A two-electron InP quantum dot in a magnetic field

Two electrons move in a continuous plane with ħω₀ = 0.5 meV of parabolic confinement and a perpendicular field of 1 T. InP is modelled by one band with m* = 0.08, dielectric constant 12.5 and |g*| = 1.3, taking 1 hartree = 27211.4 meV and μ_B = 0.057884 meV/T as exact. Is the ground state a singlet or a triplet?

Bounds on ε, on energies and on the fields at which levels change order are rounded outwards (lower ones down, upper ones up). Percentages come from the printed bounds.

In meV, ½ħω_c = 0.057884 × 1/0.08 = 0.723550, ħω = √(0.5² + 0.723550²) = 0.879502, and the effective hartree is 27211.4 × 0.08/12.5² = 13.9322. So the relative motion is p² + r²/4 + λ/r with λ = √(13.9322/0.879502) = 3.98008. If λ/r raises its lowest level of angular momentum m by ε, the energy is 0.879502(2 + m + ε) − 0.723550m, less 1.3 × 0.057884 × 1 = 0.075249 for the triplets of odd m. Only m ≥ 0 can win.

In the free state, Bazley gives ε ≥ min(λ/⟨r⟩, 2), and first order ε ≤ λ⟨r⟩/(2m + 1). The tangent 1/r ≥ 3/2a − r²/2a³ leaves an oscillator.
m | ⟨r⟩ | Bazley | a | tangent | first order
0 | √(π/2) | 2.000 | 2.1 | 2.8429 + 1(√0.1405 − 1), so 2.217 | 4.989
1 | (3/2)√(π/2) | 2.000 | 2.4 | 2.4876 + 2(√0.4242 − 1), so 1.790 | 2.495
2 | (15/8)√(π/2) | 1.693 | 2.8 | 2.1322 + 3(√0.6374 − 1), so 1.527 | 1.871
3 | (35/16)√(π/2) | 1.451 | 3.1 | 1.9258 + 4(√0.7328 − 1), so 1.349 | 1.559
4 | (315/128)√(π/2) | 1.290 | 3.4 | 1.75592 + 5(√0.79747 − 1), so 1.220 | 1.364
5 | (693/256)√(π/2) | 1.173 | 3.6 | 1.6584 + 6(√0.8294 − 1), so 1.122 | 1.228

Now let f be that state times n powers of r. Rayleigh–Ritz gives upper bounds, and the inner projection λ/r ≥ λ|g⟩⟨g|r|g⟩⁻¹⟨g|, on the functions g = (free Hamiltonian − energy)f, gives lower ones.
m | at λ = 0 | simple bounds | n = 8
0 | 1.759 | [3.708, 6.147] | [4.25458, 4.25459]
1 | 1.840 | [3.598, 4.035] | [3.69567, 3.69568]
2 | 2.071 | [3.559, 3.717] | [3.58325, 3.58326]
3 | 2.152 | [3.427, 3.523] | [3.45277, 3.45278]
4 | 2.383 | [3.517, 3.583] | [3.53965, 3.53966]
5 | 2.464 | [3.495, 3.544] | [3.51435, 3.51436]
The tangent at a = 3.9 puts m = 6 above 3.537 even with the Zeeman term, and rises by about 0.095 for each further m. So the ground state is the m = 3 triplet, with the m = 4 singlet 0.08687 to 0.08689 meV higher. Of the listed m, the simple bounds would leave m = 3, 4 and 5 open.

The first five m have these energies at other fields, where a higher m may lie lower.
B (T) | ħω | λ | m = 0 | m = 1 | m = 2 | m = 3 | m = 4
0 | √(0.25 + 0²) = 0.5000 | 5.279 | [2.730, 2.731] | [2.843, 2.844] | [3.113, 3.114] | [3.465, 3.466] | [3.862, 3.863]
0.25 | √(0.25 + 0.1809²) = 0.5317 | 5.119 | [2.864, 2.865] | [2.787, 2.788] | [2.916, 2.917] | [3.095, 3.096] | [3.357, 3.358]
0.5 | √(0.25 + 0.3618²) = 0.6172 | 4.751 | [3.218, 3.219] | [2.968, 2.969] | [2.994, 2.995] | [3.042, 3.043] | [3.218, 3.219]
1.5 | √(0.25 + 1.08533²) = 1.19496 | 3.415 | [5.430, 5.431] | [4.592, 4.593] | [4.391, 4.392] | [4.133, 4.134] | [4.183, 4.184]
2 | √(0.25 + 1.447²) = 1.531 | 3.017 | [6.625, 6.626] | [5.529, 5.530] | [5.262, 5.263] | [4.900, 4.901] | [4.937, 4.938]
3 | √(0.25 + 2.1707²) = 2.2275 | 2.501 | [8.978, 8.979] | [7.402, 7.403] | [7.046, 7.047] | [6.509, 6.510] | [6.547, 6.548]

These selected pairs of levels provably change order:
m | n | between (T) | width/upper end | time
0 and 1 | 2 | not resolved | – | –
0 and 1 | 3 | 0.136 and 0.149 | 8.7% | 0.30 s
0 and 1 | 4 | 0.14505 and 0.14511 | 0.041% | 0.21 s
0 and 1 | 6 | 0.14507 and 0.14508 | 0.0069% | 0.19 s
1 and 3 | 8 | 0.59729 and 0.59730 | 0.0017% | 0.24 s
1 and 2 | 8 | 0.57505 and 0.57506 | 0.0017% | 0.24 s